The best order of 7 unequal line charges in a linear harmonic trap

7 classical particles move on the x axis: 4 of kind A (charge q = 1, trap energy 1.5x²), 2 of kind B (charge q = 2, trap energy x²) and 1 of kind C (charge q = 4, trap energy 0.5x²). A pair at distance r adds −qq′ ln r. Find the order in the ground state, and enclose its energy E₀.

Bounds, including the cost of other orders, are rounded outwards (lower ones down, upper ones up), and the closest rival's energy down and its slack up. Percentages come from the printed bounds.

Clusters first. Write each trap energy as kx²/2. The k total 17, so Lagrange's identity bounds the trap energy below by Σ_pairs kk′r²/34, and each pair can be minimized alone.
pair | number | energy | best r | minimum
AA | 6 | (9/34)r² − ln r | 1.374 | 0.1820
AB | 8 | (3/17)r² − 2 ln r | 2.38 | −0.7346
AC | 4 | (3/34)r² − 4 ln r | 4.761 | −4.2418
BB | 1 | (2/17)r² − 4 ln r | 4.123 | −3.6664
BC | 2 | (1/17)r² − 8 ln r | 8.246 | −12.8780
So E₀ ≥ −51.18. The sum of a triple's three such pair energies has the minimum (certified as below) AAA 0.893 (×4), AAB −1.032 (×12), AAC −8.158 (×6), BAB −5.094 (×4), BAC −17.783 (×8), BBC −28.612 (×1). Each pair lies in 5 triples, and dividing the total by 5 gives E₀ ≥ −49.81. The 35 clusters of 4, divided by 10, give −48.36. The 21 clusters of 5, divided by 10, give −46.94.

In a fixed order each pair energy is convex in x′ − x, so it lies above its tangent at trial positions, a constant force qq′/r. The particles then decouple. With G the net force on one from the others, minimizing kx²/2 − Gx gives E ≥ E_trial − Σ (kx − G)²/(2k) for that whole order. Take BAAAABC at −2.71, −1.12, −0.56, −0.04, 0.51, 1.68, 5.67. For each later particle, a row gives the distance, the pair energy and the force on that particle.
B₁ | 1.59, −0.92747, 1.258 | 2.15, −1.53094, 0.93 | 2.67, −1.96416, 0.749 | 3.22, −2.33876, 0.621 | 4.39, −5.91732, 0.911 | 8.38, −17.00678, 0.955
A₂ | 0.56, 0.57982, 1.786 | 1.08, −0.07696, 0.926 | 1.63, −0.48858, 0.613 | 2.8, −2.05924, 0.714 | 6.79, −7.6618, 0.589
A₃ | 0.52, 0.65393, 1.923 | 1.07, −0.06766, 0.935 | 2.24, −1.61295, 0.893 | 6.23, −7.31751, 0.642
A₄ | 0.55, 0.59784, 1.818 | 1.72, −1.08465, 1.163 | 5.71, −6.96888, 0.701
A₅ | 1.17, −0.31401, 1.709 | 5.16, −6.56375, 0.775
B₆ | 3.99, −11.07033, 2.005
particle | G | kx | slack
B₁ | −5.424 | −5.42 | 4.0×10⁻⁶
A₂ | −3.37 | −3.36 | 1.7×10⁻⁵
A₃ | −1.677 | −1.68 | 1.5×10⁻⁶
A₄ | −0.084 | −0.12 | 0.00022
A₅ | 1.503 | 1.53 | 0.00012
B₆ | 3.385 | 3.36 | 0.00016
C₇ | 5.667 | 5.67 | 4.5×10⁻⁶
The rows' pair energies sum to −29.68543 − 9.70676 − 8.34419 − 7.45569 − 6.87776 − 11.07033, and the trap adds 28.98550. The minimum for BAAAABC is therefore in [−44.1552, −44.1546].

trial for BAAAABC | lower | upper | gap/(Σ_pairs qq′)
equal spacing 1.4 from −3.7, matched to the equilibrium | −77 | −24 | 91%
equilibrium rounded to 0.1 | −44.28 | −44.12 | 0.28%
equilibrium rounded to 0.01 | −44.15519 | −44.15464 | 0.00095%
equilibrium rounded to 0.001 | −44.154812 | −44.154787 | 4.3×10⁻⁵%
Here Σ_pairs qq′ = 58. Measured from the final upper bound, the cluster bounds leave 12%, 9.8%, 7.3% and 4.8%.

The closest rival, BBAAAAC, taken at −3.05, −1.58, −0.49, 0.05, 0.58, 1.16, 5.35, has the unbalanced forces −0.026, 0.009, 0.009, 0.032, −0.004, 0.001, −0.01, so it can't go below its energy less its slack, −43.946 − 0.001 = −43.947. Certifying all 54 orders (up to reflection) at their equilibria, in interval arithmetic, took 0.1 s. The table has the lowest 14 and the highest two.
rank | order | spacings | E, at least
1 | BAAAABC | 1.59, 0.56, 0.52, 0.55, 1.18, 3.98 | −44.154793
2 | BBAAAAC | 1.48, 1.09, 0.54, 0.53, 0.58, 4.18 | −43.946
3 | BAAABAC | 1.59, 0.56, 0.52, 0.81, 0.66, 4.16 | −41.75
4 | BABAAAC | 1.56, 0.64, 0.80, 0.53, 0.58, 4.20 | −41.72
5 | BAABAAC | 1.59, 0.55, 0.69, 0.69, 0.57, 4.20 | −41.09
6 | ABAAABC | 0.55, 0.98, 0.54, 0.55, 1.19, 3.99 | −39.52
7 | AABAABC | 0.54, 0.58, 0.80, 0.55, 1.20, 3.99 | −37.39
8 | AAAABBC | 0.57, 0.51, 0.50, 0.81, 1.30, 3.95 | −37.06
9 | ABAABAC | 0.54, 0.98, 0.54, 0.82, 0.65, 4.18 | −37.00
10 | ABBAAAC | 0.51, 1.07, 0.81, 0.53, 0.57, 4.23 | −36.79
11 | AAABABC | 0.56, 0.50, 0.65, 0.73, 1.20, 3.98 | −36.60
12 | ABABAAC | 0.53, 0.98, 0.71, 0.69, 0.56, 4.22 | −36.26
13 | AABABAC | 0.53, 0.57, 0.81, 0.84, 0.64, 4.19 | −34.77
14 | AABBAAC | 0.52, 0.55, 1.00, 0.68, 0.56, 4.24 | −33.92
53 | AABBCAA | 0.50, 0.50, 0.99, 1.54, 0.67, 0.47 | −3.67
54 | AABCBAA | 0.49, 0.49, 1.32, 1.32, 0.49, 0.49 | −1.55
The first equilibrium's energy is at most −44.154792. So −44.154793 ≤ E₀ ≤ −44.154792, and the ground state is BAAAABC. Any inequivalent order costs at least 0.20 more, about 0.34% of Σ_pairs qq′.